A ring of 20 squares around 1/3 of a flux quantum

· A · · · · ·
· B C D E · ·
· F ○ ○ G H I
· J K ○ ○ ○ L
M N O P Q R S
T · · · · · ·

A flux f = 1/3 threads the hole ○, and the lettered unit squares are field-free, with Neumann walls. Bound the lowest eigenvalue λ₁ of the continuum magnetic Laplacian.

Bounds, including those on the difference between two levels, are rounded outwards (lower ones down, upper ones up). Gaps and that difference come from the printed bounds.

For an upper bound, let ψ have constant modulus, and let its phase change only across the strips from the hole to the outside: C, D, F, H, L, P, Q and R of length 1; EG, JK and KO of length 2; GHI of length 3. They cross at right angles in G, H and K, and add like resistors, to Σ1/length = 59/6, so λ₁ ≤ (2π/3)²/(20×59/6) ≤ 0.0224.

From below, split ψ into its means on the squares and a remainder, which costs at least π². That gives 1/λ₁ ≤ 1/a + 1/π², where a is the lowest level of the squares' graph Laplacian, with the phase 2π/3 on OP. Less 0.0141, that matrix has these Gaussian pivots:

square | neighbours | diagonal | pivot
A | B | 0.9859 | 0.986
B | A C F | 2.9859 | 1.972
C | B D | 1.9859 | 1.479
D | C E | 1.9859 | 1.310
E | D G | 1.9859 | 1.222
F | B J | 1.9859 | 1.159
G | E H | 1.9859 | 1.128
H | G I | 1.9859 | 1.100
I | H L | 1.9859 | 1.076
J | F K N | 2.9859 | 2.048
K | J O | 1.9859 | 1.498
L | I S | 1.9859 | 1.044
M | N T | 1.9859 | 1.986
N | J M O | 2.9859 | 1.827
O | K N P | 2.9859 | 1.348
P | O Q | 1.9859 | 1.244
Q | P R | 1.9859 | 1.182
R | Q S | 1.9859 | 1.140
S | L R | 1.9859 | 0.175
T | M | 0.9859 | 0.00064

All 20 are positive, so a > 0.0141 and λ₁ ≥ 0.0140. On Crouzeix–Raviart triangles of diameter h:

h | edges | Liu's bound | linear Ritz | gap/Ritz | time
1 | 139 | 0.0157 | 0.0193 | 19% | 20 ms
1/2 | 518 | 0.0165 | 0.0180 | 8.3% | 60 ms
1/4 | 1996 | 0.01695 | 0.01752 | 3.3% | 90 ms
1/8 | 7832 | 0.01711 | 0.01734 | 1.3% | 0.4 s

Given Liu's bound on a higher level, Lehmann–Goerisch with quartic elements encloses two.

f | graph bound | given | λ₁ | λ₂ | strips' bound
1/12 | 0.000911 | λ₃ ≥ 0.194 | 0.001108 to 0.001109 | 0.1188 to 0.1189 | π²/7080 ≤ 0.00140
1/6 | 0.00362 | λ₃ ≥ 0.209 | 0.004414 to 0.004415 | 0.1043 to 0.1044 | π²/1770 ≤ 0.00558
1/4 | 0.00808 | λ₃ ≥ 0.225 | 0.009847 to 0.009848 | 0.08786 to 0.08787 | 3π²/2360 ≤ 0.0126
1/3 | 0.0140 | λ₃ ≥ 0.24 | 0.01721 to 0.01723 | 0.07177 to 0.07178 | 2π²/885 ≤ 0.0224
5/12 | 0.0210 | λ₃ ≥ 0.251 | 0.02586 to 0.02587 | 0.05766 to 0.05767 | 5π²/1416 ≤ 0.0349
1/2 | 0.0255 | λ₃ ≥ 0.254 | 0.03160 to 0.03161 | 0.05008 to 0.05009 | 3π²/590 ≤ 0.0502

At f = 1/2 they avoid crossing by 0.0184 to 0.0185, and the lower quartic state has these probabilities, in percent and uncertified:

   ·  6.8    ·    ·    ·    ·    ·
   ·  6.7  5.1  3.2  1.8    ·    ·
   ·  7.6    ○    ○  1.0  0.3 <0.1
   ·  8.6  8.2    ○    ○    ○  0.3
10.0  9.1  7.9  6.0  3.9  2.1  1.0
10.4    ·    ·    ·    ·    ·    ·